An angle-dependent inverse-square term in three dimensions

(a) In polar coordinates in three dimensions, let K = −∇² + 16r² + V(θ)/r² with V = 4 − (1/4) cos θ − 4 cos³θ (ħ²/2m = 1). Decide whether K is bounded below, and if so enclose its lowest energy E₀.
(b) As in (a), with V = 4 − cos θ − 4 cos³θ.
(c) As in (a), with V = 10 − 9 cos θ − 4 cos³θ.

Bounds are rounded outwards (lower ones down, upper ones up). Gaps and percentages come from the rounded numbers as printed.

(a) Let Λ be the lowest level of the angular operator H = L² + V. The radial problem has Λ/r², so by Hardy's inequality K is bounded below if Λ > −1/4, and not if Λ < −1/4. The ground state of H has no node, so work among functions of θ alone. The angular Laplacian is Δψ = ψ″ + ψ′ cot θ, with weight sin θ. With c = cos θ ∈ [−1, 1], V = −4c³ − c/4 + 4.

For real W(θ), integrating ‖ψ′ + Wψ‖² by parts gives H = A†A + U, with A = d/dθ + W and U = V + div W − W², where div W = W′ + W cot θ. As A†A ≥ 0, Λ ≥ inf U, and a number lies under U if the difference can be written with no negative term. With W = ac sin θ, U = a²c⁴ − 4c³ + (3a − a²)c² − c/4 + 4 − a, and inf U is largest near a = 1.42. For W = (7c/5) sin θ,
  div W = 21c²/5 − 7/5 and W² = 49c²/25 − 49c⁴/25
  U = 49c⁴/25 − 4c³ + 56c²/25 − c/4 + 13/5
  U − 5/2 = 49c⁴/25 − 4c³ + 56c²/25 − c/4 + 1/10 = (5/32)(c − 4/5)² + c²(1 − c)(51/25 − 49c/25) + 7c²/160 ≥ 0
so Λ ≥ 5/2 = 2.5.

Take ψ = 1 + 3c/2 + c², so that ψ′ = (−2c − 3/2) sin θ. Averaging over the normalized measure, ⟨cⁿ⁺²⟩/⟨cⁿ⟩ = (n + 1)/(n + 3) and odd moments vanish, so ⟨c²⟩ = 1/3, ⟨c⁴⟩ = 1/5 and ⟨c⁶⟩ = 1/7. Then
  norm = ⟨c⁴ + 3c³ + 17c²/4 + 3c + 1⟩ = 1/5 + 17/12 + 1 = 157/60
  kinetic = ⟨−4c⁴ − 6c³ + 7c²/4 + 6c + 9/4⟩ = −4/5 + 7/12 + 9/4 = 61/30
  potential = ⟨−4c⁷ − 12c⁶ − 69c⁵/4 − 35c⁴/4 + 111c³/16 + 65c²/4 + 47c/4 + 4⟩ = −12/7 − 7/4 + 65/12 + 4 = 125/21
and Λ ≤ (61/30 + 125/21)/(157/60) = 3354/1099 < 3.06.

So K is bounded below. Its Friedrichs extension has E₀ = 8(1 + √(Λ + 1/4)), which increases with Λ: E₀ ≥ 8(1 + √(11/4)) = 8 + 4√11 > 21.26 and E₀ ≤ 8(1 + √(14515/4396)) < 22.54.

So 21.26 ≤ E₀ ≤ 22.54, a gap of 5.7% of E₀ itself. Numerically (uncertified) E₀ ≈ 22.398. On the same scale the lower bound misses it by 5.1%, and the upper by 0.63%.

(b) With c = cos θ ∈ [−1, 1], V = −4c³ − c + 4.

With W = ac sin θ, U = a²c⁴ − 4c³ + (3a − a²)c² − c + 4 − a, and inf U is largest near a = 1.60. For W = (3c/2) sin θ,
  div W = 9c²/2 − 3/2 and W² = 9c²/4 − 9c⁴/4
  U = 9c⁴/4 − 4c³ + 9c²/4 − c + 5/2
  U − 59/30 = 9c⁴/4 − 4c³ + 9c²/4 − c + 8/15 = (9/4)c²(c − 8/9)² + (17/36)(c − 18/17)² + 1/255 ≥ 0
so Λ ≥ 59/30 > 1.96.

Take ψ = 1 + 2c + c², so that ψ′ = (−2c − 2) sin θ. Averaging over the normalized measure, ⟨cⁿ⁺²⟩/⟨cⁿ⟩ = (n + 1)/(n + 3) and odd moments vanish, so ⟨c²⟩ = 1/3, ⟨c⁴⟩ = 1/5 and ⟨c⁶⟩ = 1/7. Then
  norm = ⟨c⁴ + 4c³ + 6c² + 4c + 1⟩ = 1/5 + 2 + 1 = 16/5
  kinetic = ⟨−4c⁴ − 8c³ + 8c + 4⟩ = −4/5 + 4 = 16/5
  potential = ⟨−4c⁷ − 16c⁶ − 25c⁵ − 16c⁴ + 6c³ + 20c² + 15c + 4⟩ = −16/7 − 16/5 + 20/3 + 4 = 544/105
and Λ ≤ (16/5 + 544/105)/(16/5) = 55/21 < 2.62.

So K is bounded below. Its Friedrichs extension has E₀ = 8(1 + √(Λ + 1/4)), which increases with Λ: E₀ ≥ 8(1 + √(133/60)) = 8 + 4√1995/15 > 19.91 and E₀ ≤ 8(1 + √(241/84)) = 8 + 4√5061/21 < 21.56.

So 19.91 ≤ E₀ ≤ 21.56, a gap of 7.7% of E₀ itself. Numerically (uncertified) E₀ ≈ 21.302. On the same scale the lower bound misses it by 6.5%, and the upper by 1.2%.

(c) With c = cos θ ∈ [−1, 1], V = −4c³ − 9c + 10.

With W = (bc² + a) sin θ, U = b²c⁶ + (2ab − b²)c⁴ + (4b − 4)c³ + (a² − 2ab)c² + (2a − 2b − 9)c + 10 − a², and inf U is largest near a = 2.58 and b = 0.119. For W = (19c²/160 + 103/40) sin θ,
  div W = 19c³/40 + 393c/80 and W² = −361c⁶/25600 − 3059c⁴/5120 − 19261c²/3200 + 10609/1600
  U = 361c⁶/25600 + 3059c⁴/5120 − 141c³/40 + 19261c²/3200 − 327c/80 + 5391/1600
  U − 191/80 = (1 − c)[(c − 2/3)²[(1 − c)[(361/25600)(c + 5/3)² + 151373/230400] + 90121/69120] + (1 − c)(2849/32400 − c/16) + 491/97200] ≥ 0
so Λ ≥ 191/80 > 2.38.

Take ψ = 1 + 5c + 5c², so that ψ′ = (−10c − 5) sin θ. Averaging over the normalized measure, ⟨cⁿ⁺²⟩/⟨cⁿ⟩ = (n + 1)/(n + 3) and odd moments vanish, so ⟨c²⟩ = 1/3, ⟨c⁴⟩ = 1/5 and ⟨c⁶⟩ = 1/7. Then
  norm = ⟨25c⁴ + 50c³ + 35c² + 10c + 1⟩ = 5 + 35/3 + 1 = 53/3
  kinetic = ⟨−100c⁴ − 100c³ + 75c² + 100c + 25⟩ = −20 + 25 + 25 = 30
  potential = ⟨−100c⁷ − 200c⁶ − 365c⁵ − 240c⁴ + 181c³ + 260c² + 91c + 10⟩ = −200/7 − 48 + 260/3 + 10 = 422/21
and Λ ≤ (30 + 422/21)/(53/3) = 1052/371 < 2.84.

So K is bounded below. Its Friedrichs extension has E₀ = 8(1 + √(Λ + 1/4)), which increases with Λ: E₀ ≥ 8(1 + √(211/80)) = 8 + 2√1055/5 > 20.99 and E₀ ≤ 8(1 + √(4579/1484)) < 22.06.

So 20.99 ≤ E₀ ≤ 22.06, a gap of 5.1% of E₀ itself. Numerically (uncertified) E₀ ≈ 21.062. On the same scale the lower bound misses it by 0.34%, and the upper by 4.7%.